Ground-state bootstrap of a double well coupled to two harmonic modes

On the whole of ℝ³, with ħ = 1, H = ½(p_x² + p_y² + p_z²) + V and
  V = 0.5(x² − 1)² + 0.5(y − x²)² + 2(z − x)².
Bound the ground energy E₀ on both sides.

Bounds, including derived ones, are rounded outwards (lower ones down, upper ones up). Widths and growth factors come from the printed numbers, and keep two significant digits.

Expanded, V = x⁴ − x²y + x² − 4xz + 0.5y² + 2z² + 0.5. The ground state is invariant under (x, z) → (−x, −z). The partial derivatives of V are
  V_x = 4x³ − 2xy + 2x − 4z
  V_y = −x² + y
  V_z = −4x + 4z
Stationarity, ⟨[H, O]⟩ = 0, gives
  O = xp_x: ⟨p_x²⟩ = 4⟨x⁴⟩ − 2⟨x²y⟩ + 2⟨x²⟩ − 4⟨xz⟩
  O = yp_y: ⟨p_y²⟩ = −⟨x²y⟩ + ⟨y²⟩
  O = zp_z: ⟨p_z²⟩ = −4⟨xz⟩ + 4⟨z²⟩
  O = p_y: −⟨x²⟩ + ⟨y⟩ = 0
  O = xp_z − zp_x: −4⟨x³z⟩ + 2⟨xyz⟩ − 4⟨x²⟩ + 2⟨xz⟩ + 4⟨z²⟩ = 0
So E₀ = ⟨ε⟩, with ε = 3x⁴ − 2.5x²y + 2x² − 8xz + y² + 4z² + 0.5.

Every state has ⟨O†O⟩ ≥ 0, and the ground state also has ⟨O†[H, O]⟩ ≥ 0, as O cannot lower its energy. For O = ∂_x + W, with a polynomial W, these are ⟨P⟩ ≥ 0 and ⟨N⟩ ≥ 0, where
  P = xV_x + W² − W_x, N = ½V_xx − 2WV_x + 0.5|∇W|², and likewise in the other variables.

From below:
  O = ∂_x + 1.6x − 1.3z: P₁ = 4x⁴ − 2x²y + 4.56x² − 8.16xz + 1.69z² − 1.6
  O = ∂_y + y − x²: P₂ = x⁴ − 3x²y + 2y² − 1
  O = ∂_z − 1.3x + 1.5z: P₃ = 1.69x² − 7.9xz + 6.25z² − 1.5
  ε − 0.5P₁ − 0.5P₂ − 0.5P₃ = 0.5x⁴ − 1.125x² + 0.03xz + 0.03z² + 2.55
This equals 1.89 + Σ vᵀGv, where the positive pivots of G's Gaussian elimination show that it is a sum of squares:
  v = (x², 1), G = [0.5, −0.5675; −0.5675, 0.66], pivots ≈ 0.50, 0.016
  v = (z, x), G = [0.03, 0.015; 0.015, 0.01], pivots ≈ 0.030, 0.0025
Hence E₀ ≥ 1.89.

Give weight 1 to x and weight 2 to y, z and each momentum. Both conditions, for all O up to a total weight, and stationarity, for products of two such O, form a semidefinite program in the moments. Its least and greatest ⟨H⟩ bound E₀, and its duals are checked exactly. The width between the bounds is relative to the zero-point energy, E₀ − min V ≈ 2.51.

constraints | free moments | lower | upper | width | seconds
⟨V⟩ with position moments only | 7 | 0 | none | — | 0.01
weight 2, without ⟨O†[H, O]⟩ ≥ 0 | 6 | 1.97 | none | — | 0.01
weight 2 (8 operators) | 6 | 1.97 | 2.81 | 0.33 | 0.03
weight 3 (14 operators) | 15 | 2.486 | 2.65 | 0.065 | 0.05
weight 4 (35 operators) | 33 | 2.50825 | 2.50865 | 1.6×10⁻⁴ | 0.2
weight 5 (56 operators) | 71 | 2.5083815 | 2.5083965 | 6.0×10⁻⁶ | 1
weight 6 (112 operators) | 117 | 2.50838882 | 2.50838885 | 1.2×10⁻⁸ | 10

Trial states give E₀ ≤ 2.90 (Hartree product) and E₀ ≤ 2.50838894 (24 oscillator states a variable). The bootstrap's upper bound passes the first at weight 2.

With constraints left out at weight 4, each bound's distance from the opposite end of the best interval, [2.50838882, 2.50838885], grows by the factor in brackets:

restriction | lower | upper
momenta appear in no product | 2.471 (×270) | 2.78 (×1000)
no product of two momenta | 2.5067 (×12) | 2.5155 (×27)
no O above weight 2 mixes variables | 2.475 (×240) | 2.65 (×540)
no O of weight 4 acts on x | 2.496 (×89) | 2.598 (×340)
no O of weight 4 acts on y | 2.5071 (×9.3) | 2.5169 (×33)

The same constraints bound other means. The further columns are uncertified.

mean of | certified at weight 4 | a loose optimum at weight 2, without ⟨O†[H, O]⟩ ≥ 0 | Hartree product state
y | [0.4570, 0.4584] | 1.06 | 0.24
x² | [0.4570, 0.4584] | 1.064 | 0.24
y² | [0.76989, 0.77072] | 1.63 | 0.56
z² | [0.5272, 0.5286] | 1.09 | 0.25
x²y² | [0.4652, 0.4668] | not fixed | 0.14
y²z² | [0.4962, 0.4979] | not fixed | 0.14
xz | [0.3197, 0.3210] | 0.90 | 0 within 10⁻⁴
x⁴ | [0.5063, 0.5078] | 1.133 | 0.17
p_x² | [1.0636, 1.0650] | 0.78 | 1.03

The loose optimum has ⟨x⁴⟩/⟨x²⟩² = 1.00, as if |x| took a single value, while the true ratio is in [2.409, 2.432]. The covariance of x² and y² is in [0.1119, 0.1150], so they are correlated. The harmonic approximation min V + ½Σω, with min V ≈ 0 and ω ≈ 0.66, 1.63, 3.73, gives 3.01, which is provably too high.